A wire with two sharp bends

A hard-walled strip of width 1 has mitred corners. Its centre line comes from infinity, turns 60° left at A, runs 1.5, turns 45° right at B, and goes on for ever. Bound the eigenvalues λₙ of −∇² below the continuum's edge π².

Bounds are rounded outwards (lower ones down, upper ones up). Gaps and binding energies come from the printed numbers.

Let the two leads start 1/4 beyond the first and last inner corners. Cut each lead off. A hard wall at the cut raises the levels. A Robin wall with the coefficient κ = √(t − ε), where t is that lead's threshold, can only lower any level that lies below the energy ε. With ε at the edge, finite elements (Lehmann–Goerisch from below, Ritz from above) bracket the count:

lead kept, in widths | Robin levels ≥ | hard levels ≤ | count | time
0 | 9.289, 10.96 | 11.29 | 0 to 1 | 0.2 s
1/2 | 9.456, 10.45 | 10.25 | 0 to 1 | 0.2 s
3/2 | 9.573, 10.12 | 9.782, 10.97 | 1 | 0.3 s

Putting ε at the level gives the lower bound below, and trial tails that decay at the rate κ give the upper one. Binding is the edge minus the upper bound.

n | κ | lower | upper | binding/edge | gap/binding
1 | 0.4737 | 9.64467 | 9.64500 | 2.28% | 0.15%

So exactly one level lies below the edge. By the same method, a lone bend has its lowest level in [9.8208, 9.8210] at 45° and [9.7195, 9.7199] at 60°. So by the upper bounds λ₁ binds 1.50 times as strongly as the sharpest bend alone. The table gives the trial probabilities (uncertified).

n | AB | both ends
1 | 38.2% | 61.8%